Ground-state bootstrap of coupled anharmonic modes

On the whole of ℝ², with ħ = 1, H = ½(p_x² + p_y²) + V and
  V = 0.5x² + 0.5x⁴ + 0.5y² + 0.5y⁴ + 2x²y² + 0.5x³ − 0.1x³y.
Bound the ground energy E₀ on both sides.

Bounds, including derived ones, are rounded outwards (lower ones down, upper ones up). Widths, growth factors and percentages come from the printed numbers, and keep two significant digits.

The partial derivatives of V are
  V_x = 2x³ − 0.3x²y + 4xy² + 1.5x² + x
  V_y = −0.1x³ + 4x²y + 2y³ + y
Stationarity, ⟨[H, O]⟩ = 0, gives
  O = xp_x: ⟨p_x²⟩ = 2⟨x⁴⟩ − 0.3⟨x³y⟩ + 4⟨x²y²⟩ + 1.5⟨x³⟩ + ⟨x²⟩
  O = yp_y: ⟨p_y²⟩ = −0.1⟨x³y⟩ + 4⟨x²y²⟩ + 2⟨y⁴⟩ + ⟨y²⟩
  O = p_x: 2⟨x³⟩ − 0.3⟨x²y⟩ + 4⟨xy²⟩ + 1.5⟨x²⟩ + ⟨x⟩ = 0
  O = p_y: −0.1⟨x³⟩ + 4⟨x²y⟩ + 2⟨y³⟩ + ⟨y⟩ = 0
So E₀ = ⟨ε⟩, with ε = 1.5x⁴ − 0.3x³y + 6x²y² + 1.5y⁴ + 1.25x³ + x² + y².

Every state has ⟨O†O⟩ ≥ 0, and the ground state also has ⟨O†[H, O]⟩ ≥ 0, as O cannot lower its energy. For O = ∂_x + W, with a polynomial W, these are ⟨P⟩ ≥ 0 and ⟨N⟩ ≥ 0, where
  P = xV_x + W² − W_x, N = ½V_xx − 2WV_x + 0.5|∇W|², and likewise in the other variables.

From below:
  O = ∂_x + 0.1 + 1.5x + 0.2x² + 0.2y²: P₁ = 2.04x⁴ − 0.3x³y + 4.08x²y² + 0.04y⁴ + 2.1x³ + 0.6xy² + 3.29x² + 0.04y² − 0.1x − 1.49
  O = ∂_y + 1.5y − 0.5xy: P₂ = −0.1x³y + 4.25x²y² + 2y⁴ − 1.5xy² + 3.25y² + 0.5x − 1.5
  ε − 0.5P₁ − 0.5P₂ = 0.48x⁴ − 0.1x³y + 1.835x²y² + 0.48y⁴ + 0.2x³ + 0.45xy² − 0.645x² − 0.645y² − 0.2x + 1.495
This equals 1.21 + vᵀGv, where the positive pivots of G's Gaussian elimination show that it is a sum of squares:
  v = (y², xy, x², y, x, 1), G = [0.48, 0, 0.43, 0, 0.13, −0.35; 0, 0.975, −0.05, 0.095, 0.004, 0; 0.43, −0.05, 0.48, −0.004, 0.1, −0.35; 0, 0.095, −0.004, 0.055, 0, 0; 0.13, 0.004, 0.1, 0, 0.055, −0.1; −0.35, 0, −0.35, 0, −0.1, 0.285], pivots ≈ 0.48, 0.98, 0.092, 0.046, 0.017, 0.0074
Hence E₀ ≥ 1.21.

From above:
  O = ∂_x + 2.3x: N₃ = −9.2x⁴ + 1.38x³y − 18.4x²y² − 6.9x³ − 1.6x² − 0.3xy + 2y² + 1.5x + 3.145
  O = ∂_y + 2.4y: N₄ = 0.48x³y − 19.2x²y² − 9.6y⁴ + 2x² − 1.8y² + 3.38
  −ε − 0.23N₃ − 0.22N₄ + 0.02V_x = 0.616x⁴ − 0.123x³y + 2.456x²y² + 0.612y⁴ + 0.377x³ − 0.006x²y + 0.08xy² − 1.042x² + 0.069xy − 1.064y² − 0.325x − 1.46695
This equals −1.99 + vᵀGv:
  v = (y², xy, x², y, x, 1), G = [0.612, 0, 0.596, 0, 0.174, −0.548; 0, 1.264, −0.0615, −0.134, −0.0059, 0.035; 0.596, −0.0615, 0.616, 0.0029, 0.1885, −0.554; 0, −0.134, 0.0029, 0.032, −0.0005, 0; 0.174, −0.0059, 0.1885, −0.0005, 0.066, −0.1625; −0.548, 0.035, −0.554, 0, −0.1625, 0.52305], pivots ≈ 0.61, 1.3, 0.033, 0.017, 0.0056, 0.018
Hence E₀ ≤ 1.99.

Give weight 1 to x and y and weight 2 to each momentum. Both conditions, for all O up to a total weight, and stationarity, for products of two such O, form a semidefinite program in the moments. Its least and greatest ⟨H⟩ bound E₀, and its duals are checked exactly. The width between the bounds is relative to the zero-point energy, E₀ − min V ≈ 1.52.

constraints | free moments | lower | upper | width | seconds
⟨V⟩ with position moments only | 14 | −0.0001 | none | — | 0.009
weight 2, without ⟨O†[H, O]⟩ ≥ 0 | 11 | 1.27 | none | — | 0.02
weight 2 (8 operators) | 17 | 1.27 | 1.94 | 0.44 | 0.02
weight 3 (16 operators) | 35 | 1.5181 | 1.544 | 0.017 | 0.07
weight 4 (30 operators) | 52 | 1.5201859 | 1.52048 | 1.9×10⁻⁴ | 0.4
weight 5 (50 operators) | 85 | 1.52019399 | 1.52019425 | 1.7×10⁻⁷ | 3

Trial states give E₀ ≤ 1.5293 (Hartree product) and E₀ ≤ 1.52019401 (44 oscillator states a variable). The bootstrap's upper bound passes the first at weight 4.

With constraints left out at weight 4, each bound's distance from the opposite end of the best interval, [1.52019399, 1.52019401], grows by the factor in brackets:

restriction | lower | upper
momenta appear in no product | 1.5140 (×760) | 1.91 (×1400)
no O above weight 2 mixes variables | 1.5111 (×1100) | 1.556 (×130)
⟨O†[H, O]⟩ ≥ 0 only to weight 3, stationarity kept | 1.5183 (×230) | 1.544 (×83)
⟨O†O⟩ only to weight 3 | 1.5188 (×170) | 1.5261 (×21)
no O of weight 4 acts on y | 1.51941 (×97) | 1.539 (×66)

The same constraints bound other means. The further columns are uncertified.

mean of | certified at weight 4 | a loose optimum at weight 2, without ⟨O†[H, O]⟩ ≥ 0 | Hartree product state
x | [−0.11692, −0.11666] | −0.12 | −0.11
y | [−0.00223, −0.00203] | −0.0024 | −0.0028
x² | [0.29306, 0.29350] | 0.36 | 0.29
y² | [0.26622, 0.26654] | 0.32 | 0.26
xy | [0.00252, 0.00282] | 0.0027 | 0.00031
x⁴ | [0.25050, 0.25098] | 0.27 | 0.24
p_x² | [0.90792, 0.90837] | 0.72 | 0.92

The covariance of x and y is in [0.00225, 0.00259], so they are correlated. A Gaussian with variances 0.27 and 0.26, centred at (−0.12, 0), gives E₀ ≤ 1.5369, above the best upper bound by 1.1% of the zero-point energy. The harmonic approximation min V + ½Σω, with min V ≈ 0 and ω ≈ 1, 1, gives 1, which is provably too low.